Building a superpotential for a Coulomb potential with an exponential core, one function at a time

In the continuum in three dimensions, H = −½∇² + V(r) in atomic units, with V(r) = −1/r + 2e^(−0.5r). Bound the lowest level E with ℓ = 0 and with ℓ = 1 by factorizing H. Errors are relative to the binding energy.

Bounds are rounded outwards (lower ones down, upper ones up). Errors come from the printed numbers, unless stated otherwise.

For ℓ = 0 and any φ(r), let A = d/dr − 1/r + φ. On reduced radial functions H = ½A†A + L, where L = V + ½(φ′ + 2φ/r − φ²), so E ≥ inf L (Barta), as A†A ≥ 0. If the solution of Au = 0 has a finite norm and energy, it gives the upper bound ⟨L⟩. Maximizing inf L is a convex problem. Of 27 candidate terms, each step adds the one that does best and can be rounded and proved in interval arithmetic, with near ties going to the shorter formula. A few of the others, picked by rank, are compared with it, using unrounded and uncertified optima. The tables give each step's bounds, L at a few radii, and the time to round and prove the lower bound. Errors are measured from the middle of the node count's interval.

1. Alone, 1/√r leaves an error of 37%. Using e^(−0.5r) instead would make it 1.2 times as large, and using 1/(2 + r) instead would make it 1.3 times as large. With φ = 0.43/√r, L = 0.3225/r^(3/2) − 1.09245/r + 2e^(−0.5r) ≥ −0.0873, tightest at r ≈ 8.9. Here u = r exp(−0.86√r).
2. Adding r e^(−0.04r²) removes 49% of the error. That gain would be 98% as large with r/(4 + r²), 30% with e^(−0.2r) and 1.9% with a constant. With φ = 0.5/√r − 0.23r e^(−0.04r²), L = 0.375/r^(3/2) − 1.125/r − 0.345e^(−0.04r²) + 0.115√r e^(−0.04r²) + 0.0092r²e^(−0.04r²) + 2e^(−0.5r) − 0.02645r²e^(−0.08r²) ≥ −0.0757, tightest at r ≈ 12. Here u = r exp(−√r − 2.875e^(−0.04r²)).
3. Adding r e^(−0.2r) removes 77% of the error. That gain would be 55% as large with r/(4 + r²), 8.3% with 1/r and 4.3% with a constant. With φ = 1.6/√r − 0.14r e^(−0.04r²) − 0.284r e^(−0.2r), L = 1.2/r^(3/2) − 2.28/r − 0.426e^(−0.2r) + 0.4544√r e^(−0.2r) + 0.0284r e^(−0.2r) − 0.21e^(−0.04r²) + 0.224√r e^(−0.04r²) + 0.0056r²e^(−0.04r²) − 0.040328r²e^(−0.4r) − 0.03976r²e^(−0.04r(5 + r)) + 2e^(−0.5r) − 0.0098r²e^(−0.08r²) ≥ −0.0665, tightest at r ≈ 6.0, 11 and 22.
4. Adding r e^(−0.5r) removes 90% of the error. That gain would be 71% as large with e^(−0.2r). With φ = 1.4/√r + 0.02r e^(−0.04r²) − 0.2179r e^(−0.2r) − 1.149r e^(−0.5r), φ′ = −0.7/r^(3/2) + 0.0008(25 − 2r²)e^(−0.04r²) + 0.04358(r − 5)e^(−0.2r) + 0.5745(r − 2)e^(−0.5r) and L ≥ −0.06401, tightest at r ≈ 9.0 and 14.
5. Adding a constant removes 39% of the error. That gain would be 96% as large with r/√(25 + r²). With φ = 0.8/√r + 0.01r e^(−0.04r²) − 0.181r e^(−0.2r) − 0.941r e^(−0.5r) + 0.1277, φ′ = −0.4/r^(3/2) + 0.0004(25 − 2r²)e^(−0.04r²) + 0.0362(r − 5)e^(−0.2r) + 0.4705(r − 2)e^(−0.5r) and L ≥ −0.0639, tightest at r ≈ 9.8 and 17.

A validated node count gives −0.0637287 < E < −0.0637286.
step | lower | error | upper | error | L(4) | L(8) | L(11) | L(16) | L(20) | time
1 | −0.0873 | 37% | −0.0214 | 66% | 0.0379 | −0.0857 | −0.0823 | −0.0626 | −0.0509 | 10 ms
2 | −0.0757 | 19% | −0.0586 | 8.0% | −0.0644 | −0.0535 | −0.0749 | −0.0637 | −0.0520 | 30 ms
3 | −0.0665 | 4.3% | −0.0321 | 50% | −0.0332 | −0.0642 | −0.0664 | −0.0649 | −0.0661 | 60 ms
4 | −0.06401 | 0.44% | −0.06359 | 0.22% | −0.06130 | −0.06396 | −0.06395 | −0.06392 | −0.06295 | 0.1 s
5 | −0.0639 | 0.27% | −0.063714 | 0.023% | −0.06188 | −0.06376 | −0.06387 | −0.06388 | −0.06367 | 0.1 s

Refitting without one term multiplies the final unrounded error by 2700 (1/√r), 1.3 (r e^(−0.04r²)), 66 (r e^(−0.2r)), 11 (r e^(−0.5r)) and 1.7 (a constant). At step 4 the dual optimum (uncertified), the lowest-energy distribution that these terms can't rule out, puts probabilities 0.067, 0.388 and 0.545 at r ≈ 5.18, 8.71 and 14.4. Its ⟨r⟩ ≈ 11.6 and ⟨V⟩ ≈ −0.0745 compare with the true 11.8 and −0.0743.

For ℓ = 1, L = V + ½(φ′ + 4φ/r − φ²).

1. Alone, 1/√r leaves an error of 31%. Using 1/(5 + r) instead would make it 1.1 times as large, and using 1/r instead would make it 1.3 times as large. With φ = 0.6/√r, L = 1.05/r^(3/2) − 1.18/r + 2e^(−0.5r) ≥ −0.0714, tightest at r ≈ 10. Here u = r² exp(−1.2√r).
2. Adding e^(−0.2r) removes 74% of the error. That gain would be 95% as large with 1/(5 + r). With φ = 1.1/√r − 1.38e^(−0.2r), L = 1.925/r^(3/2) − 1.605/r − 2.76e^(−0.2r)/r + 1.518e^(−0.2r)/√r + 0.138e^(−0.2r) − 0.9522e^(−0.4r) + 2e^(−0.5r) ≥ −0.059, tightest at r ≈ 12. Here u = r² exp(−2.2√r − 6.9e^(−0.2r)).
3. Adding r e^(−0.1r) removes 93% of the error. That gain would be 96% as large with e^(−0.05r). With φ = 1.9/√r − 2.17e^(−0.2r) − 0.0489r e^(−0.1r), L = 3.325/r^(3/2) − 2.805/r − 0.12225e^(−0.1r) + 0.09291√r e^(−0.1r) + 0.002445r e^(−0.1r) − 4.34e^(−0.2r)/r + 4.123e^(−0.2r)/√r + 0.217e^(−0.2r) − 0.001195605r²e^(−0.2r) − 0.106113r e^(−0.3r) − 2.35445e^(−0.4r) + 2e^(−0.5r) ≥ −0.055, tightest at r ≈ 8.3 and 16.

A validated node count gives −0.05468683 < E < −0.05468682.
step | lower | error | upper | error | L(5) | L(9) | L(13) | L(17) | L(30) | time
1 | −0.0714 | 31% | −0.0378 | 31% | 0.0221 | −0.0700 | −0.0654 | −0.0540 | −0.0329 | 10 ms
2 | −0.059 | 7.9% | −0.05387 | 1.5% | −0.0161 | −0.0551 | −0.0589 | −0.0561 | −0.0410 | 40 ms
3 | −0.055 | 0.57% | −0.0546782 | 0.016% | −0.04935 | −0.05492 | −0.05485 | −0.05497 | −0.05139 | 70 ms

At step 3 the dual optimum (uncertified), the lowest-energy distribution that these terms can't rule out, puts probabilities 0.353 and 0.647 at r ≈ 8.17 and 15.7. Its ⟨r⟩ ≈ 13.0 and ⟨V⟩ ≈ −0.0720 compare with the true 13.1 and −0.0719.

These factorizations alone put the excitation energy between 0.00871 and 0.00923.